Ising model on the simple cubic lattice: how to share the energy among clusters

The infinite simple cubic lattice consists of the integer points (x, y, z), with metric R² = x² + y² + z². Each site has a spin σ = ±1, and H = Σ J σᵢσⱼ − Σ h σᵢ, counting each pair once, with couplings labelled by symmetry class.

class | R² | example | pairs per site
1 | 1 | (0,0,0) to (1,0,0) | 3
3 | 3 | (0,0,0) to (1,1,1) | 4

Bound the ground-state energy per site, E₀, for (J₁, J₃, h) = (2, −1, 6), (−3, 2, 2) and (3, −1, 5).

With spatial averages M = ⟨σ⟩ and C = ⟨σᵢσⱼ⟩, the energy per site is E = 3J₁C₁ + 4J₃C₃ − hM. If a cluster's energy ε averages to E over its symmetry images, then E₀ ≥ min ε. Equal shares divide each coefficient by the number of such terms in the cluster. Optimized shares, from a linear program, move weight between terms that are congruent under the lattice's symmetries. Consistent marginals also allow differences of congruent products that are not in H, which average to zero too. Every bound is checked exactly on all states. The clusters need not be nested, and a site's letter also stands for its value.

sites | cluster | terms in M, C₁, C₃ | states up to symmetry
8 | a (0,0,0), b (1,0,0), c (0,1,0), d (1,1,0), e (0,0,1), f (1,0,1), g (0,1,1), k (1,1,1) | 8, 12, 4 | 22
10 | a (0,0,−1), b (1,0,−1), c (0,−1,0), d (1,−1,0), e (0,0,0), f (1,0,0), g (0,1,0), k (1,1,0), l (0,0,1), m (1,0,1) | 10, 13, 8 | 123
12 | a (0,0,0), b (1,0,0), c (2,0,0), d (0,1,0), e (1,1,0), f (2,1,0), g (0,0,1), k (1,0,1), l (2,0,1), m (0,1,1), o (1,1,1), p (2,1,1) | 12, 20, 8 | 378
13 | a (−1,0,−1), b (0,0,−1), c (0,1,−1), d (−1,−1,0), e (0,−1,0), f (−1,0,0), g (0,0,0), k (1,0,0), l (0,1,0), m (1,1,0), o (0,−1,1), p (0,0,1), r (1,0,1) | 13, 18, 12 | 828

The 8-site cluster can be checked by hand. The table below lists its states up to symmetry, with their sums of the terms in M, C₁, C₃, and their energies.
For (2, −1, 6), equal shares for (M, C₁, C₃) are (−3/4, 1/2, −1), which gives ε₁ ≥ −7.
For (−3, 2, 2), equal shares are (−1/4, −3/4, 2), which gives ε₂ ≥ −11.
For (3, −1, 5), equal shares are (−5/8, 3/4, −1), which gives ε₃ ≥ −7.

abcdefgk | sums of its terms | 4ε₁ | 4ε₂ | 8ε₃
++++++++ | 8, 12, 4 | −16 | −12 | 0
+++++++− | 6, 6, 2 | −14 | −8 | −10
++++++−− | 4, 4, 0 | −4 | −16 | 4
+++++−−+ | 4, 0, 0 | −12 | −4 | −20
+++++−−− | 2, 2, −2 | 6 | −24 | 18
++++−−−− | 0, 4, −4 | 24 | −44 | 56
+++−+−−+ | 2, −6, −2 | −10 | 0 | −30
+++−+−−− | 0, 0, −4 | 16 | −32 | 32
+++−−+++ | 4, 0, 4 | −28 | 28 | −52
+++−−++− | 2, −2, 2 | −18 | 20 | −38
+++−−+−− | 0, 0, 0 | 0 | 0 | 0
+++−−−−+ | 0, −4, 0 | −8 | 12 | −24
+++−−−−− | −2, 2, −2 | 18 | −20 | 38
++−−−−++ | 0, −4, 4 | −24 | 44 | −56
++−−−−+− | −2, −2, 2 | −6 | 24 | −18
++−−−−−− | −4, 4, 0 | 20 | −8 | 44
+−−+−++− | 0, −12, −4 | −8 | 4 | −40
+−−+−+−− | −2, −6, −2 | 2 | 4 | −10
+−−+−−−− | −4, 0, 0 | 12 | 4 | 20
+−−−−−−+ | −4, 0, 4 | −4 | 36 | −12
+−−−−−−− | −6, 6, 2 | 22 | 4 | 50
−−−−−−−− | −8, 12, 4 | 32 | 4 | 80

For (2, −1, 6), take σ = −1 only at (0,0,0), with periods (1,1,1), (1,−1,1), (−1,1,1) (4-site cell). Its moments (M, C₁, C₃) are (1/2, 0, 1), so E₀ ≤ −7. The table gives a lowest state of each cluster under equal shares, and its lower bounds. Gaps, in brackets, are relative to the ordering energy (a uniformly random configuration’s energy minus this one’s), 7. Consistent marginals gain nothing over optimized shares on these clusters. An entry “same” repeats the bound to its left.

sites | lowest state | equal | optimized
8 | +++−−+++ | −7 | same
10 | ++++−−++++ | −584/65 (28%) | −7
12 | ++++−+−+−+++ | −7 | same
13 | ++−++−−−++−++ | −96/13 (5.5%) | −7

So E₀ = −7. On 10 sites equal shares pick ++++−−++++, which, averaged over the cluster's symmetries, gives ⟨e⟩ = −1 but ⟨a⟩ = 1, although these are congruent.

For (−3, 2, 2), take σ = −1 only where z ≡ 0 mod 2 (2-site cell). Its moments are (0, 1/3, −1), so E₀ ≤ −11. Gaps, in brackets, are relative to the ordering energy, 11. Consistent marginals gain nothing over optimized shares on these clusters.

sites | lowest state | equal | optimized
8 | ++++−−−− | −11 | same
10 | ++−−++−−++ | −771/65 (7.8%) | −11
12 | ++++++−−−−−− | −58/5 (5.5%) | −11
13 | ++−−−+++−−−++ | −145/13 (1.4%) | −11

So E₀ = −11. On 10 sites equal shares pick ++−−++−−++, which gives ⟨ae⟩ = 0 but ⟨ab⟩ = 1.

For (3, −1, 5), take σ = −1 only where y + z ≡ 0 mod 2 (2-site cell). Its moments are (0, −1/3, 1), so E₀ ≤ −7. Gaps, in brackets, are relative to the ordering energy, 7. Consistent marginals gain nothing over optimized shares on these clusters.

sites | lowest state | equal | optimized
8 | ++−−−−++ | −7 | same
10 | ++++−−++++ | −118/13 (30%) | −7
12 | +−++−+−+−−+− | −38/5 (8.6%) | −7
13 | ++−++−−−++−++ | −106/13 (16%) | −7

So E₀ = −7.

The linear programs for the two largest clusters took 0.2 s on 12 sites and 0.4 s on 13 sites.